Casimir bounds for a Heisenberg magnet on an infinite decorated chain of five sites per cell

Site i has spin sᵢ and spin vector Sᵢ (ħ = 1). H is the sum of h over all shifts of the site numbers by multiples of 5. Enclose the ground-state energy per cell, e₀, for
  (a) h = 3S₁·S₃ + 2S₁·S₇ + 3S₂·S₃ + 2S₂·S₇ − S₃·S₄ + 3S₃·S₇ + 3S₄·S₅ + 3S₄·S₆ + 2S₅·S₇, with spin 1/2 on sites 1, 2, 3 and 4; 3/2 on site 5
  (b) h = S₁·S₃ + S₁·S₇ + S₂·S₃ + S₂·S₇ + S₃·S₄ + S₃·S₇ + S₄·S₅ + S₄·S₆ + S₅·S₇, with spin 1/2 on sites 1, 2 and 3; 5/2 on sites 4 and 5

Bounds are rounded outwards (lower ones down, upper ones up). Percentages come from the rounded numbers as printed.

(a) Giving each term its own lowest eigenvalue, e₀ ≥ −37/2. Larger blocks can do better, and the addition of angular momenta solves some of them. Translates of a term count as the same term.

If the spins of two groups of sites add up to p ≥ q, the scalar product of their spin vectors is at least −q(p + 1). Allowing stars (a site with some of its neighbours), write h as the sum of the left sides in
  −S₃·S₄ ≥ −1/4
  S₆·(S₄ + S₈ + S₁₂) ≥ −(1/2)·(5/2) = −5/4
  S₇·(S₁ + S₂ + S₃ + S₅ + S₈ + S₁₂) ≥ −(1/2)·5 = −5/2
  2S₃·(S₁ + S₂ + S₇) ≥ −2·(1/2)·(5/2) = −5/2
  2S₄·(S₅ + S₆) ≥ −2·(1/2)·3 = −3
  S₅·(S₄ + S₇) ≥ −1·(5/2) = −5/2
The shared terms add up: 1 + 2 = 3 for S₄·S₆, S₁·S₃, S₃·S₇, S₂·S₃; 1 + 1 = 2 for S₁·S₇, S₅·S₇; 1·2 = 2 for S₂·S₇; 2 + 1 = 3 for S₄·S₅. So e₀ ≥ −12.

Over all pairs of a group with total spin S, Σ Sᵢ·Sⱼ = [S(S+1) − Σ sᵢ(sᵢ+1)]/2. Allowing fully connected groups, write h as the sum of the left sides in
  −S₃·S₄ ≥ −1/4
  S₇·(S₅ + S₈) ≥ −(1/2)·3 = −3/2
  S₇·(S₂ + S₃ + S₅ + S₈ + S₁₂) ≥ −(1/2)·(9/2) = −9/4
  S₃·(S₁ + S₂) ≥ −(1/2)·2 = −1
  3S₄·(S₅ + S₆) ≥ −3·(1/2)·3 = −9/2
  2[S₁·S₃ + S₁·S₇ + S₃·S₇] ≥ 2(3/4 − 3·(3/4))/2 = −3/2
Here 1 + 1 = 2 for S₅·S₇; 1 + 1 + 1 = 3 for S₂·S₃; 1·2 = 2 for S₂·S₇; 1 + 2 = 3 for S₃·S₇, S₁·S₃. So e₀ ≥ −11. Allowing bipartite blocks (two groups with every bond between them) gains nothing.

For an upper bound, take the state, repeated every ten sites, with
  S₄ + S₇ (spin 1) and S₅ coupled to spin 1/2 up, with scalar product −5/2 and ⟨S₄ᶻ⟩ = ⟨S₇ᶻ⟩ = −1/6, ⟨S₅ᶻ⟩ = 5/6
  S₉ + S₁₂ (spin 1) and S₁₀ coupled to spin 1/2 down, with scalar product −5/2 and ⟨S₉ᶻ⟩ = ⟨S₁₂ᶻ⟩ = 1/6, ⟨S₁₀ᶻ⟩ = −5/6
  the singlets S₁·S₃ = S₆·S₈ = −3/4
In a group of sites at its largest spin p, Sᵢ acts as sᵢ/p times the group's spin, and an inner bond gives sᵢsⱼ. The moments follow from a rule: if spins p and q are coupled to total spin S with Sᶻ = S, the first has the mean z component [S(S+1) + p(p+1) − q(q+1)]/(2S + 2). A bond between separate factors of the state gives ⟨Sᵢᶻ⟩⟨Sⱼᶻ⟩. Two cells give e₀ ≤ [3·(−3/4) + 2·(1/6)·(−1/6) + 3·(−5/4) + 2·(−5/4) + 3·(−3/4) + 2·(−1/6)·(1/6) + 3·(−5/4) + 2·(−5/4)]/2 = −77/9 ≤ −8.5555.

Hence −11 ≤ e₀ ≤ −8.5555, a gap of 29% of the trial energy's depth below the spectrum's mean (at 0).

(b) Term by term, e₀ ≥ −71/4.

Allowing stars, write h as the sum of the left sides in
  (1/2)S₆·(S₄ + S₈ + S₁₂) ≥ −(1/2)·(1/2)·(9/2) = −9/8
  (1/2)S₇·(S₁ + S₂ + S₃ + S₅ + S₈ + S₁₂) ≥ −(1/2)·(1/2)·6 = −3/2
  (1/2)S₃·(S₁ + S₂ + S₄ + S₇) ≥ −(1/2)·(1/2)·5 = −5/4
  (1/2)S₄·(S₃ + S₅ + S₆) ≥ −(1/2)·(5/2)·(9/2) = −45/8
  (1/2)S₅·(S₄ + S₇) ≥ −(1/2)·(5/2)·4 = −5
Here 1/2 + 1/2 = 1 for S₄·S₆, S₁·S₃, S₁·S₇, S₃·S₇, S₅·S₇, S₂·S₃, S₃·S₄, S₄·S₅; (1/2)·2 = 1 for S₂·S₇. So e₀ ≥ −29/2 = −14.5.

Allowing fully connected groups, write h as the sum of the left sides in
  (1/2)S₇·(S₅ + S₈) ≥ −(1/2)·(1/2)·4 = −1
  (1/2)S₇·(S₂ + S₅ + S₈ + S₁₂) ≥ −5/4
  S₄·(S₃ + S₅ + S₆) ≥ −(5/2)·(9/2) = −45/4
  S₁·S₃ + S₁·S₇ + S₃·S₇ ≥ (3/4 − 3·(3/4))/2 = −3/4
Here 1/2 + 1/2 = 1 for S₅·S₇, S₂·S₃; (1/2)·2 = 1 for S₂·S₇. So e₀ ≥ −57/4 = −14.25. Allowing bipartite blocks gains nothing.

For an upper bound, take the state, repeated every five sites, with
  S₄ + S₇ (spin 3) and S₃ + S₅ + S₆ (spin 7/2) coupled to spin 1/2 up, with scalar product −27/2 and ⟨S₃ᶻ⟩ = ⟨S₆ᶻ⟩ = 3/14, ⟨S₄ᶻ⟩ = −5/6, ⟨S₅ᶻ⟩ = 15/14, ⟨S₇ᶻ⟩ = −1/6
This gives ⟨h⟩ = (3/14)·(3/14) + (3/14)·(−1/6) + (−1/6)·(3/14) + (−1/6)·(−1/6) − 45/28 − 9/28 − 225/28 − 45/28 − 45/28 ≤ −13.1763.

Hence −14.25 ≤ e₀ ≤ −13.1763, a gap of 8.1% of the trial energy's depth below the spectrum's mean (at 0).